Sums of squares for the gap of a 5-state chain with a matrix-product ground state

On an infinite chain with the states |0⟩, |1⟩, |2⟩, |3⟩, |4⟩, Ω has amplitudes ⋯A(s₁)A(s₂)⋯, where
A(0) = [[1,0,0], [0,1,0], [0,0,−1]]
A(1) = [[0,1,0], [0,0,−1], [−1,0,0]]
A(2) = [[0,0,1], [−1,0,0], [0,−1,0]]
A(3) = [[1,0,0], [0,1,0], [0,0,1]]
A(4) = [[0,1,0], [0,0,−1], [0,0,0]]
In H = Σhᵢ, each h = P₁ + 3P₂ + 2P₃ acts on 2 adjacent sites. The P's project on the spans of these orthogonal vectors (squared norms in brackets):
P₁: φ₁ = |00⟩ − |33⟩ (2); φ₂ = |03⟩ + |21⟩ (2); φ₃ = |03⟩ − |21⟩ − 2|30⟩ (6); φ₄ = |00⟩ − |03⟩ + 3|12⟩ + |21⟩ − 2|24⟩ − |30⟩ + |33⟩ − 4|42⟩ (34); φ₅ = 3|00⟩ + 14|03⟩ + 60|12⟩ − 14|21⟩ + 96|24⟩ + 14|30⟩ + 3|33⟩ − 12|42⟩ (13566)
P₂: φ₆ = |04⟩ − |34⟩ (2); φ₇ = |10⟩ + |22⟩ (2); φ₈ = |13⟩ − |31⟩ (2); φ₉ = |04⟩ + |34⟩ − 2|43⟩ (6); φ₁₀ = 2|01⟩ − 2|04⟩ − |10⟩ + 2|13⟩ + |22⟩ + 2|31⟩ − 2|34⟩ + 2|40⟩ − 2|43⟩ (30); φ₁₁ = 14|01⟩ − 4|04⟩ + 8|10⟩ − |13⟩ − 8|22⟩ − |31⟩ − 4|34⟩ − 16|40⟩ − 4|43⟩ (630)
P₃: φ₁₂ = |02⟩ + |11⟩ (2); φ₁₃ = |23⟩ − |32⟩ (2); φ₁₄ = |14⟩ − |20⟩ − |41⟩ + |44⟩ (4); φ₁₅ = |02⟩ − |11⟩ + |14⟩ − |20⟩ + |23⟩ + |32⟩ + 3|41⟩ + |44⟩ (16); φ₁₆ = |02⟩ − |11⟩ + 4|14⟩ − |23⟩ − |32⟩ − 4|44⟩ (36)
Bound the bulk gap Δ.

All bounds are rounded outwards (lower ones down, upper ones up). The percentage width comes from the printed bounds, as does the percentage after “at least”, which is rounded down.

The entries of A(s₁)A(s₂) give the 2-site states that occur in Ω:
(1,1): |00⟩ + |03⟩ − |12⟩ − |21⟩ + |30⟩ + |33⟩ − |42⟩
(1,2): |01⟩ + |04⟩ + |10⟩ + |13⟩ − |22⟩ + |31⟩ + |34⟩ + |40⟩ + |43⟩
(1,3): |02⟩ − |11⟩ − |14⟩ − |20⟩ + |23⟩ + |32⟩ − |41⟩ − |44⟩
(2,1): −|02⟩ + |11⟩ − |20⟩ − |23⟩ − |32⟩ + |41⟩
(2,2): |00⟩ + |03⟩ + |12⟩ − |21⟩ − |24⟩ + |30⟩ + |33⟩ + |42⟩
(2,3): −|01⟩ − |04⟩ + |10⟩ − |13⟩ − |22⟩ − |31⟩ − |34⟩ + |40⟩ − |43⟩
(3,1): |01⟩ − |10⟩ − |13⟩ + |22⟩ − |31⟩
(3,2): |02⟩ − |11⟩ − |14⟩ − |20⟩ − |23⟩ − |32⟩
(3,3): |00⟩ − |03⟩ − |12⟩ + |21⟩ + |24⟩ − |30⟩ + |33⟩
They span 9 of 25 dimensions. Products of length 2 span all 3×3 matrices and 3 sites have exactly 9 zero-energy states. So on any longer stretch those differ only by their end indices, and Ω is the infinite chain's only one.

The transfer map E(X) = ΣA(s)XA(s)ᵀ is [[2,2,1], [1,2,2], [1,1,2]] on X₁₁,X₂₂,X₃₃ and [[2,−2,−1], [1,0,1], [−1,−1,0]] on X₁₂,X₂₃,X₃₁ (likewise transposed). From (x³ − 2x² + 2x − 5)²(x³ − 6x² + 7x − 3) = 0 its top eigenvalue is λ = 4.627, with left eigenvector L = diag(1, 1.276, 1.352) and right R = diag(1, 0.9438, 0.7398). The next in modulus is 2.151, so the correlation length is 1.31.

Upper bound. Superpose, with phases zˣ = e^(ikx), the states in which site x has B in place of A, where B(0) = 3e₁₂, B(1) = −4e₃₂, B(2) = −3e₂₂ − e₃₃, B(3) = 3e₁₂ − e₃₁, B(4) = 0 in matrix units eᵢⱼ. A term of H feels only the copies with B under it, and each φ contributes (from unrounded λ, L and R, here and below):
φ | N = ⟨φ|BA + zAB⟩ | weight × tr(N†LNR)/‖φ‖²
φ₁ | (1+z)e₃₁ | 1.3517 + 1.3517 cos k
φ₂ | (3−z)e₁₂ + 3e₂₃ + (1+z)e₃₁ | 10.318 − 1.4796 cos k
φ₃ | (−3+z)e₁₂ − 3e₂₃ + (1+z)e₃₁ | 3.4392 − 0.49321 cos k
φ₄ | −ze₁₂ + (−3−z)e₂₃ + (13−2z)e₃₁ | 7.1830 − 1.9007 cos k
φ₅ | (102+14z)e₁₂ + (246+48z)e₂₃ + (209+11z)e₃₁ | 9.4721 + 2.2998 cos k
φ₆ | e₃₂ | 1.9135
φ₇ | −ze₁₃ + 3e₂₁ − 3e₃₂ | 35.553
φ₈ | 3e₁₃ + ze₂₁ + (−3+z)e₃₂ | 31.036 − 11.481 cos k
φ₉ | −6e₁₃ − 2ze₂₁ − e₃₂ | 16.506
φ₁₀ | −ze₁₃ + 3e₂₁ − 3e₃₂ | 2.3702
φ₁₁ | (−15+8z)e₁₃ + (−24−5z)e₂₁ + (−31+15z)e₃₂ | 11.874 − 5.0370 cos k
φ₁₂ | −3e₁₁ + ze₂₂ + (4+z)e₃₃ | 27.204 + 8.0000 cos k
φ₁₃ | (3−z)e₁₁ − 3e₂₂ + ze₃₃ | 21.836 − 6.0000 cos k
φ₁₄ | (3−z)e₂₂ + 3e₃₃ | 10.520 − 3.6119 cos k
φ₁₅ | (−6−z)e₁₁ + 2ze₂₂ − 3e₃₃ | 6.3520 + 1.5000 cos k
φ₁₆ | ze₁₁ + (3−z)e₂₂ + (14+2z)e₃₃ | 11.836 + 2.7098 cos k
The sum 208.76 − 14.142 cos k, over λ²tr(LR) = 68.605, is the energy per site: 2.837 at k = 0. Copies 0,1,2,3 sites apart overlap by 3.41, 1.42, 0.573, 0.330, and the Fourier sum of all overlaps is the squared norm per site, 8.636. So Δ ≤ 0.329. The single mode Σₓe^(ikx)(Oₓ − ⟨O⟩)Ω with O = |3⟩⟨1| and k = 0 gives 1.19. Optimizing B on 1, 2, 3 sites (36, 180, 900 parameters, 6 s) gives Δ ≤ 0.272, 0.236, 0.228 at k = 0.

Lower bounds. Let εₘ be the least nonzero level of m consecutive terms with open ends. Terms more than 1 apart commute, so their products are ≥ 0, and ‖h‖ ≤ 3. Squaring the block and adding its translates, as Knabe did, then gives Δ ≥ (mεₘ − 3)/(m − 1), which no length below makes positive. More flexibly, a semidefinite program makes Σᵢⱼhᵢhⱼ/(m − |i − j|) − γΣhᵢ/m + Y⊗1 − 1⊗Y ≥ 0 on the block, where Y acts on the excited states of m − 1 terms, within each class of strings that they connect. Over all translates Y cancels and only distant products are missing, so H² ≥ γH and Δ ≥ γ.
m | largest matrix | εₘ ≥ | unknowns in Y | γ | seconds
2 | 42 | 0.2070 | 51 | fails (≈ −1.1) | 0.07
3 | 209 | 0.2382 | 2301 | 0.0967 | 7

What mattered at m = 3. Each version of that inequality is limited by a worst block state (uncertified), whose products at distance 0, 1, … add up to about the best γ, in units of its energy. With Y = 0 it has 30, 52, 18% of its energy on successive terms, whereas Y forces equal shares.
version | % of its energy in the leading parts of h | products by distance | γ
Y = 0 | P₃: 43, P₂: 33, P₁: 24 | 2.090, −2.744, 0.132 | none
no products beyond distance 1 | P₃: 34, P₂: 34, P₁: 32 | 2.025, −2.366 | none
full | P₃: 40, P₁: 31, P₂: 29 | 1.9864, −2.0163, 0.1267 | 0.0967
The best trial state puts 26, 29, 45% of its energy in P₁, P₂, P₃.

So 0.0967 ≤ Δ ≤ 0.228, a width of 58% of the upper bound. The level ε₃ exceeds Δ by at least 4.4%. A ring of 6 sites has gap 0.216 (uncertified).